Which rows of the Q and G conditions a lower bound can do without: TiO(NH₃) (triplet), in the valence orbitals of 6-31G

TiO(NH₃), linear at the metal. Its nuclei are fixed at these points, in Å:
Ti 0 0.25 0
O 0 1.87 0
N 0 −1.93 0
H4 0.473 −2.312 0.819
H5 −0.946 −2.312 0
H6 0.473 −2.312 −0.819
We keep 18 electrons in 17 localized ROHF/6-31G valence orbitals of the triplet, freeze 22 core electrons and leave out everything beyond the span of the intrinsic atomic orbitals (built on a minimal ANO-RCC basis, with no 4p shell on Ti). Filled in Hartree–Fock: 1 = σ(Ti–O), 2 = πx(Ti–O), 3 = πz(Ti–O), 4 = sp(O), 5 = sp(N), 6 = σ(N–H4), 7 = σ(N–H5), 8 = σ(N–H6). Half filled: 9 = s(Ti), 10 = d(Ti). Empty: 11 = dxz(Ti), 12 = σ*(Ti–O), 13 = πx*(Ti–O), 14 = πz*(Ti–O), 15 = σ*(N–H4), 16 = σ*(N–H5), 17 = σ*(N–H6).

H is the Hamiltonian in these orbitals, defined by its integrals rounded to doubles, and E₀ is its lowest triplet energy, in this finite basis and not the continuum. Energies are in millihartree, measured from the Hartree–Fock energy, rounded to −979.35481 hartree. Hartree–Fock means the solution that our iterations reach, which need not be the lowest. Bounds are proved, rounding errors included, and other numbers are only computed. The bounds are rounded outwards, and the windows between them come from the printed numbers, as do percentages. A solve can stop short of its optimum, usually by under 0.1 millihartree, so two solves of the same program can differ slightly.

A lower bound L comes from a semidefinite program that writes H − L as a sum of squares, plus terms that vanish at this electron number and spin. The P, Q and G conditions supply the squares O†O in which O is a sum of terms a_p a_q (P), of terms a†_p a†_q (Q), or of terms a†_p a_q and a constant (G). The T2′ condition supplies (C + u)†(C + u) + (C + v)(C + v)†, whose three-body parts cancel. Here C is a sum of cubic terms a†_p a_q a_r, and u and v are sums of single annihilators. We take the state with S_z = S, and use the terms of T2′ that change S_z by ½. The dual program minimizes the energy over one- and two-electron density matrices that give the vanishing terms a zero mean and no allowed square a negative one. No real state need have these relaxed density matrices. A square's mean is a quadratic form in its coefficients, so each condition says that this form's matrix has no negative eigenvalue. To write it, we normal-order the terms with respect to Hartree–Fock, and count distinct products of spin-orbital operators as orthonormal.

An upper bound comes from a trial state, for which we try two or more choices of orbitals and starting point, suggested by a rough solve with T2′, and keep the most promising. Apart from the bound, we compute the state's second-order perturbation correction, from a random sample of its terms if there are too many to sum.

A selected-CI trial state of about 1 million determinants in localized orbitals gives E₀ ≤ −157.4, and second-order perturbation theory would lower its energy by 0.03. P, Q and G give E₀ ≥ −183.5, so the window between the bounds is 26.1 wide.

We also impose T2′ on the 3100 index triples pqr with at least two indices occupied in the mean field, and keep it throughout this search. Then E₀ ≥ −165.9, a window of 8.5.

Each of P, Q and G splits into blocks by the spin of O, with a row for each of its orthonormal two-operator terms. The table describes an optimal certificate, apart from its T2′ squares. A block's weight is the sum of its squared coefficients, its rank counts the orthogonal squares that weigh over 1 millihartree, and its slack is the mean of its squares in the trial state. With T2′, the ranks can depend on how many squares our solver starts with, and need not be what the optimum requires.
block | rows | rank | weight | slack
same-spin P | 272 | 19 | 370 | 0.5
opposite-spin P | 289 | 35 | 1800 | 0.6
same-spin Q | 272 | 26 | 1700 | 0.1
opposite-spin Q | 289 | 32 | 5700 | 0.4
spin-conserving G | 578 | 60 | 6800 | 3.1
spin-flip G | 578 | 56 | 1700 | 0.4

We now remove rows from Q and G, to make the program smaller. We sort the orbitals into classes: d = 10, 11 (valence d); f = 1–8 (filled); h = 9 (other half filled); e = 12–17 (other empty). The rows d†e of G are the terms a†_p a_q with p in d and q in e, the rows d†e† of Q are the terms a†_p a†_q, and ∗ is any orbital. Each round tries several removals, solves each roughly to find its loss, and keeps the one that loses least per row. We then solve that one accurately, so its bound can differ a little from what the loss suggests. Before solving, we find the rows' weight in the present certificate, and their deletion cost: the mean that the squares would have at the relaxed density matrices, where they now vanish, if we just deleted those terms.

A round's candidates are all such sets of rows, each within one block, that hold over 3.5% of the rows left in Q and G, counting as one any that would remove the same pairs of orbitals from the same block. If we have more than eight to choose from, we try the four with the lowest value of (deletion cost + 0.01 × weight + 0.3)/rows^1.5, and four others at random. We leave out of the tables any whose solve doesn't converge. We stop after 11 rounds, or sooner if our losses reach half the window of P, Q and G, or if a round has fewer than four removals to compare.

Round 1, with 1717 rows of Q and G. We try 8 of the 33 candidates.
removal | rows | weight | deletion cost
(a) d†∗† from same-spin Q | 62 | 0.4 | 0.01
(b) f†e† from same-spin Q | 96 | 370 | 0.28
(c) f†∗† from same-spin Q | 200 | 1700 | 0.66
(d) d†∗† from opposite-spin Q | 64 | 1.4 | 0.02
(e) f†e† from opposite-spin Q | 96 | 320 | 1.8
(f) f†∗† from opposite-spin Q | 208 | 5700 | 13.6
(g) f†f from spin-flip G | 128 | 64 | 0.49
(h) ∗†∗ from spin-flip G | 578 | 1700 | 0.00
Losses (here and below, from the unrounded bounds), smallest first: (a) 0.02, (b) 0.11, (c) 0.13, (g) 0.13, (d) 0.14, (h) 0.63, (e) 1.4, (f) 2.7.
We remove (a), which leaves E₀ ≥ −165.9, a window of 8.5.

Round 2, with 1655 rows of Q and G. We try 8 of the 32 candidates.
removal | rows | weight | deletion cost
(a) f†e† from same-spin Q | 96 | 370 | 0.24
(b) f†∗† from same-spin Q | 168 | 1600 | 0.50
(c) d†∗† from opposite-spin Q | 64 | 1.4 | 0.06
(d) f†f from spin-flip G | 128 | 65 | 0.48
(e) e†∗ from spin-flip G | 204 | 93 | 6.3
(f) ∗†f from spin-flip G | 272 | 72 | 6.4
(g) ∗†e from spin-flip G | 204 | 1100 | 6.5
(h) ∗†∗ from spin-flip G | 578 | 1700 | 0.00
Losses, smallest first: (a) 0.09, (b) 0.11, (d) 0.13, (c) 0.14, (f) 0.54, (g) 0.58, (e) 0.60, (h) 0.63.
We remove (b), which leaves E₀ ≥ −166.0, a window of 8.6.

Round 3, with 1487 rows of Q and G. We try 8 of the 28 candidates.
removal | rows | weight | deletion cost
(a) d†∗† from opposite-spin Q | 64 | 1.4 | 0.07
(b) f†f† from opposite-spin Q | 64 | 5000 | 16.0
(c) ∗†e from spin-conserving G | 204 | 4400 | 91.7
(d) d†∗ from spin-flip G | 68 | 40 | 0.37
(e) f†f from spin-flip G | 128 | 56 | 0.41
(f) f†∗ from spin-flip G | 272 | 1400 | 6.6
(g) ∗†f from spin-flip G | 272 | 62 | 6.4
(h) ∗†∗ from spin-flip G | 578 | 1600 | 0.00
Losses, smallest first: (e) 0.12, (a) 0.13, (d) 0.20, (g) 0.53, (f) 0.56, (h) 0.61, (b) 2.6, (c) 1660.
We remove (e), which leaves E₀ ≥ −166.1, a window of 8.7.

Round 4, with 1359 rows of Q and G. We try 8 of the 27 candidates.
removal | rows | weight | deletion cost
(a) d†∗† from opposite-spin Q | 64 | 1.4 | 0.07
(b) f†e† from opposite-spin Q | 96 | 280 | 1.8
(c) d†∗ from spin-conserving G | 68 | 350 | 2.4
(d) e†e from spin-conserving G | 72 | 1200 | 34.0
(e) d†∗ from spin-flip G | 68 | 38 | 0.34
(f) f†e from spin-flip G | 96 | 650 | 5.2
(g) e†e from spin-flip G | 72 | 42 | 0.36
(h) ∗†∗ from spin-flip G | 450 | 1200 | 0.00
Losses, smallest first: (a) 0.14, (e) 0.19, (g) 0.35, (f) 0.40, (h) 0.51, (c) 1.1, (b) 1.6, (d) 1610.
We remove (h), which leaves E₀ ≥ −166.6, a window of 9.2.

Round 5, with 909 rows of Q and G. We try 8 of the 26 candidates.
removal | rows | weight | deletion cost
(a) e†∗† from same-spin Q | 42 | 0.0 | 0.00
(b) ∗†∗† from same-spin Q | 42 | 0.0 | 0.00
(c) d†f† from opposite-spin Q | 32 | 1.4 | 0.03
(d) d†∗† from opposite-spin Q | 64 | 1.6 | 0.09
(e) ∗†∗† from opposite-spin Q | 289 | 5600 | 0.00
(f) e†f from spin-conserving G | 96 | 54 | 55.6
(g) ∗†d from spin-conserving G | 68 | 1100 | 2.7
(h) ∗†h from spin-conserving G | 34 | 160 | 1.0
Losses, smallest first: (a) 0.00, (b) 0.00, (c) 0.08, (d) 0.17, (h) 1.5, (g) 3.2, (e) 4.1, (f) 21.1.
We remove (a), which leaves E₀ ≥ −166.6, a window of 9.2.

Round 6, with 867 rows of Q and G. We try 8 of the 24 candidates.
removal | rows | weight | deletion cost
(a) d†f† from opposite-spin Q | 32 | 1.4 | 0.02
(b) d†∗† from opposite-spin Q | 64 | 1.6 | 0.08
(c) f†e† from opposite-spin Q | 96 | 250 | 1.9
(d) f†∗† from opposite-spin Q | 208 | 5600 | 14.3
(e) e†∗† from opposite-spin Q | 168 | 270 | 17.2
(f) ∗†∗† from opposite-spin Q | 289 | 5600 | 0.00
(g) d†f from spin-conserving G | 32 | 0.2 | 0.13
(h) ∗†d from spin-conserving G | 68 | 1100 | 2.7
Losses, smallest first: (a) 0.08, (b) 0.17, (g) 0.18, (c) 2.0, (h) 3.2, (e) 3.8, (d) 4.1, (f) 4.1.
We remove (a), which leaves E₀ ≥ −166.7, a window of 9.3.

Round 7, with 835 rows of Q and G. We try 8 of the 23 candidates.
removal | rows | weight | deletion cost
(a) d†∗† from opposite-spin Q | 32 | 0.2 | 0.07
(b) f†e† from opposite-spin Q | 96 | 240 | 1.9
(c) h†∗† from opposite-spin Q | 33 | 64 | 0.46
(d) d†f from spin-conserving G | 32 | 0.2 | 0.15
(e) f†d from spin-conserving G | 32 | 730 | 0.79
(f) ∗†f from spin-conserving G | 272 | 1700 | 93.2
(g) ∗†h from spin-conserving G | 34 | 160 | 1.0
(h) ∗†∗ from spin-conserving G | 578 | 8000 | 4.7
Losses, smallest first: (a) 0.09, (d) 0.19, (c) 0.49, (e) 0.87, (g) 1.5, (b) 1.9, (f) 281, (h) 1930.
We remove (a), which leaves E₀ ≥ −166.8, a window of 9.4.

Round 8, with 803 rows of Q and G. We try 8 of the 22 candidates.
removal | rows | weight | deletion cost
(a) f†e† from opposite-spin Q | 96 | 240 | 1.9
(b) h†∗† from opposite-spin Q | 29 | 60 | 0.43
(c) d†f from spin-conserving G | 32 | 0.4 | 0.20
(d) f†f from spin-conserving G | 128 | 1600 | 37.2
(e) e†f from spin-conserving G | 96 | 54 | 55.5
(f) e†e from spin-conserving G | 72 | 1200 | 35.2
(g) ∗†d from spin-conserving G | 68 | 1100 | 2.9
(h) ∗†∗ from spin-conserving G | 578 | 8000 | 4.7
Losses, smallest first: (c) 0.31, (b) 0.48, (a) 1.9, (g) 3.3, (e) 21.3, (d) 200, (f) 1700, (h) 2040.
We remove (c), which leaves E₀ ≥ −167.1, a window of 9.7.

Round 9, with 771 rows of Q and G. We try 8 of the 21 candidates.
removal | rows | weight | deletion cost
(a) f†e† from opposite-spin Q | 96 | 230 | 1.9
(b) f†∗† from opposite-spin Q | 176 | 5300 | 13.7
(c) h†∗† from opposite-spin Q | 29 | 70 | 0.44
(d) e†∗† from opposite-spin Q | 144 | 250 | 16.6
(e) ∗†∗† from opposite-spin Q | 225 | 5300 | 0.00
(f) h†∗ from spin-conserving G | 34 | 170 | 1.7
(g) ∗†f from spin-conserving G | 240 | 1700 | 92.2
(h) ∗†∗ from spin-conserving G | 546 | 7800 | 4.6
Losses, smallest first: (c) 0.48, (a) 1.9, (d) 3.7, (b) 3.9, (e) 3.9, (f) 12.7, (g) 281, (h) 2040.
We remove (c), which leaves E₀ ≥ −167.6, a window of 10.2.

Round 10, with 742 rows of Q and G. We try 8 of the 20 candidates.
removal | rows | weight | deletion cost
(a) f†f† from opposite-spin Q | 64 | 3900 | 12.6
(b) f†e† from opposite-spin Q | 96 | 180 | 1.7
(c) e†∗† from opposite-spin Q | 132 | 190 | 12.6
(d) ∗†∗† from opposite-spin Q | 196 | 4100 | 0.00
(e) f†d from spin-conserving G | 32 | 530 | 0.70
(f) f†f from spin-conserving G | 128 | 1600 | 36.8
(g) ∗†d from spin-conserving G | 68 | 910 | 3.0
(h) ∗†∗ from spin-conserving G | 546 | 7900 | 4.6
Losses, smallest first: (e) 0.80, (b) 1.8, (c) 3.2, (g) 3.2, (d) 3.4, (a) 3.4, (f) 205, (h) 2050.
We remove (d), which leaves E₀ ≥ −171.0, a window of 13.6.

Round 11, with 546 rows of Q and G. We try 8 of the 16 candidates.
removal | rows | weight | deletion cost
(a) d†e from spin-conserving G | 24 | 8.4 | 0.19
(b) f†f from spin-conserving G | 128 | 1800 | 37.7
(c) f†e from spin-conserving G | 96 | 4100 | 59.9
(d) f†∗ from spin-conserving G | 272 | 6200 | 88.3
(e) e†d from spin-conserving G | 24 | 13 | 0.83
(f) e†f from spin-conserving G | 96 | 48 | 49.3
(g) ∗†h from spin-conserving G | 34 | 140 | 1.0
(h) ∗†∗ from spin-conserving G | 546 | 8000 | 5.3
Losses, smallest first: (a) 0.87, (g) 1.6, (e) 2.3, (f) 24.1, (c) 135, (b) 254, (d) 539, (h) 2900.
We remove (a), which leaves E₀ ≥ −171.8, a window of 14.4.

In all, removing 70% of the rows of Q and G has taken the window from 8.5 to 14.4.